Two bosons on a ring with a lattice of two wells

Two bosons (ħ = m = 1) move in the continuum on a ring of circumference 8, with −4 ≤ x ≤ 4, in the potential v(x) = −0.2 cos(πx/2). They have the Rydberg-dressed repulsion w(r) = 2/[1 + r⁶] along the chord r = (8/π)|sin(πΔx/8)|. E is the lowest level without flux. What does a flux Φ of half a quantum do?

Bounds, including those on w and one-particle levels, are rounded outwards (lower ones down, upper ones up). Gaps come from the printed numbers.

The lowest one-particle levels are:
Φ | orbital | free wavenumber | energy to first order in v | certified at least
0 | 1 | 0 | 0 + 0 | −0.0161
0 | 2, 3 | ±(1/4)π | 0.3084 + 0 ± 0.1000 | 0.2045, 0.4042
0 | 4, 5 | ±(1/2)π | 1.2337 + 0 ± 0 | 1.2309, 1.2470
½ | 1, 2 | ±(1/8)π | 0.0771 + 0 ± 0 | 0.0560, 0.0560
Dropping w gives E ≥ −2 × 0.0161 = −0.0322, and w ≥ w(8/π) ≥ 0.007 raises that to −0.0252.

A preliminary trial state gives E ≤ 0.16. Bazley's inequality w ≥ P[P(w + c)⁻¹P]⁻¹P − c holds for any projection P and shift c > 0. If P keeps the orbital products with energy under the cutoff 0.16 + c, all others stay at or above 0.16, and a finite matrix gives the bound. For the orbitals (1,1) alone, ⟨w⟩ ≈ 0.562 would become 1/3.007 − 0.2 ≈ 0.133 at c = 0.2. The cutoff 0.36 keeps (1,1) and (1,2), where 1/(w + 0.2) ≈ [[3.007, 0], [0, 1.555]]. From unrounded entries and orbital energies, H becomes [[0.1005, 0], [0, 0.6314]], which gives 0.100. The best trial state's main configurations in the first eight orbitals have these uncertified weights.
orbitals | energy | in that matrix's lowest state | in the best trial state
(1,1) | −2 × 0.0161 = −0.0322 | 1.0000 | 0.7569
(2,2) | 2 × 0.2045 = 0.4090 | left out | 0.2053
(3,3) | 2 × 0.4042 = 0.8084 | left out | 0.0365
(5,5) | 2 × 1.2470 = 2.4940 | left out | 0.0004
(4,4) | 2 × 1.2309 = 2.4618 | left out | 0.0004
(1,5) | −0.0161 + 1.2470 = 1.2309 | left out | 0.0004
all others | – | under 0.0005 | 0.0001

Rayleigh–Ritz gives upper bounds, and gaps are relative to w's effect, 0.191.
c | cutoff | states | lower | upper | gap | time
0.2 | 0.36 | 2 | 0.10 | 0.53 | 225% | 40 ms
1 | 1.16 | 6 | 0.1546 | 0.1617 | 3.7% | 40 ms
3 | 3.16 | 19 | 0.15804 | 0.15879 | 0.39% | 50 ms
10 | 10.16 | 55 | 0.15849 | 0.15864 | 0.079% | 50 ms
30 | 30.16 | 157 | 0.1585491 | 0.1585522 | 0.0016% | 0.12 s
At the fixed cutoff 10.16, c = 0.5 gives 0.157418, c = 5 gives 0.158370, c = 10 gives 0.158493 and c = 11 gives only the omitted states' 10.16 − 11 = −0.84. Altogether 0.1585491 ≤ E ≤ 0.1585522.

The same method encloses the other state.
state | bound without w | main orbitals and weight | lower | upper | minus E
lowest level at Φ = ½ | 0.1120 | degenerate | 0.2295787 | 0.2295811 | [0.0710265, 0.0710320]
The flux raises the ground state by between 0.0710265 and 0.0710320.

Other repulsions give:
w | ground state at Φ = 0 | at Φ = ½ | shift
0.2/[1 + r⁶] | [0.01601, 0.01602] | [0.13743, 0.13744] | [0.12141, 0.12143]
0.5/[1 + r⁶] | [0.06466, 0.06467] | [0.16477, 0.16478] | [0.10010, 0.10012]
1/[1 + r⁶] | [0.11158, 0.11159] | [0.19455, 0.19457] | [0.08296, 0.08299]
3/[1 + r⁶] | [0.18563, 0.18564] | [0.25227, 0.25228] | [0.06663, 0.06665]